Band bottom of a hexagonal array of quantum dots with space group P3̄m1

A particle in the infinite continuum has H = −∇²/(4π²) + V. The cell is spanned by two unit vectors 120° apart and a perpendicular one of length 1. With centres in fractional coordinates, V = −3 in balls of radius 0.22 centred at (1/3, 2/3, 0.15) and (2/3, 1/3, 0.85); and V = 0 elsewhere. Bound its least energy E₀.

Bounds are rounded outwards (lower ones down, upper ones up), and each term in a sum's upper bound is rounded up. Percentage widths come from the printed numbers.

The balls fill f = 2×(4π/3)×0.22³/(√3/2) ≈ 0.1030045 of the cell. So ⟨V⟩ ≈ −0.30901, its variance is σ² ≈ 0.8316, and −3 ≤ E₀ ≤ −0.309. Wave vectors are listed in the reciprocal basis, so exp(2πi G·r) is periodic for integers G = (h, j, l), and |G|² = (4/3)[h² + hj + j² + 0.75l²]. The ground state is periodic, and every wave but the constant has kinetic energy t = |G|² ≥ 1. Temple's bound fails, since 1 − 3 doesn't exceed ⟨V⟩. Capping all those t at 1 lowers H to 1 + V minus the projector on the constant. So E is a lower bound if 1 + V − E is positive, with harmonic mean at least 1. At E = −2.145 that mean is 1/(0.1030045/0.145 + 0.8969955/3.145) ≈ 1.0044.

The Fourier coefficients are V(G) = V f F S, where F = 3(sin x − x cos x)/x³ at x = 2π|G| × radius, and S is the mean of exp(−2πi G·r) over the centres. Let w sum |V(G)|² over a set of equivalent G, so that by Parseval the w total σ². Off the constant, H ≥ t − 3, so by the Schur complement any E below −2 with Σ w/(t − 3 − E) ≤ ⟨V⟩ − E is a lower bound. Try E = −2.037, with F and w calculated from unrounded values:

G | count | t | x | F | S | w | w/(t − 0.963) ≤
(0, 0, 1) | 2 | 1 | 1.38 | 0.822 | 0.588 | 0.04453 | 1.2036
(1, 0, 0) | 6 | 4/3 | 1.60 | 0.767 | −0.5 | 0.08434 | 0.2278
(1, 0, 1) | 6 | 7/3 | 2.11 | 0.620 | −0.995 | 0.2175 | 0.1588
(0, 1, 1) | 6 | 7/3 | 2.11 | 0.620 | 0.407 | 0.0364 | 0.0266
(1, 1, 0) | 6 | 4 | 2.76 | 0.417 | 1 | 0.09973 | 0.0329
(0, 0, 2) | 2 | 4 | 2.76 | 0.417 | −0.309 | 0.00317 | 0.0011
(1, 1, 1) | 12 | 5 | 3.09 | 0.319 | 0.588 | 0.0402 | 0.0100
(2, 0, 0) | 6 | 16/3 | 3.19 | 0.289 | −0.5 | 0.0120 | 0.0028
(1, 0, 2) | 6 | 16/3 | 3.19 | 0.289 | −0.669 | 0.0215 | 0.0050
(0, 1, 2) | 6 | 16/3 | 3.19 | 0.289 | 0.978 | 0.04589 | 0.0106

The remaining 0.2263, or 27% of σ², has t ≥ 19/3 and adds at most 0.0422. The total, 1.7214, is under ⟨V⟩ − E ≥ 1.7279, so E₀ ≥ −2.037, which beats −2.145.

In real space, cut out a ball of radius 0.325 around each dot, with a free (Neumann) wall, which can only lower the energy. These don't overlap, and H ≥ 0 between them. At E = −1.289 the radial solution sin(qr)/r has q ≈ 8.219, no node, and u′/u ≈ −6.53 at r = 0.22. The outer solution, with decay rate 7.134 and no slope at the wall, has the lower value −6.54 there. Joined, they make a positive u with Hu ≥ Eu, so E₀ ≥ −1.289, which is better than −2.037.

Now keep all waves below t = Λ, and write [g] for a function's matrix in them. Schur's bound subtracts ([V²] − [V]²)/(Λ − 3 − E) from [V]. Capping the kinetic energy at Λ replaces [V] by [1/(Λ + V − E)]⁻¹ − Λ + E, since a positive g is at least [1/g]⁻¹. Either way, E is a lower bound if t plus that matrix has no eigenvalue below E.

waves | Λ | Ritz (upper) | Schur | capped | width/(⟨V⟩ − E₀) | time
1 | 1 | −0.30 | −2.40 | −2.15 | 320% | 11 ms
21 | 4 | −0.63 | −1.35 | −1.08 | 78% | 6 ms
59 | 19/3 | −0.83 | −1.03 | −0.97 | 24% | 11 ms
145 | 12 | −0.878 | −0.926 | −0.920 | 7.3% | 33 ms
405 | 25 | −0.885 | −0.901 | −0.900 | 2.6% | 0.3 s
1057 | 44 | −0.8878 | −0.8941 | −0.8939 | 1.1% | 3.6 s

So −0.8939 ≤ E₀ ≤ −0.8878. The table's percentages take ⟨V⟩ − E₀ as 0.57879. From 145 waves on, the width falls about as Λ^−1.5. The Ritz state has kinetic energy 0.81, and 57% of its weight in the balls, which fill 10%.

Second-order perturbation theory has Σw/t ≈ 0.0445 + 0.0633 + 0.0932 + 0.0156 + 0.0249 + 0.0008 + 0.0080 + 0.0023 + 0.0040 + 0.0086, plus at most 0.0358. Its energy, in [−0.611, −0.574], is provably too high.

At other strengths:

V scaled by | ⟨V⟩ | capped, one wave | E₀ from 405 waves
−1 | 0.309 | 0.078 | [0.1586, 0.1607]
0.25 | −0.077 | −0.180 | [−0.0988, −0.0982]
1 | −0.309 | −2.145 | [−0.900, −0.885]
4 | −1.236 | −11.112 | [−8.62, −8.47]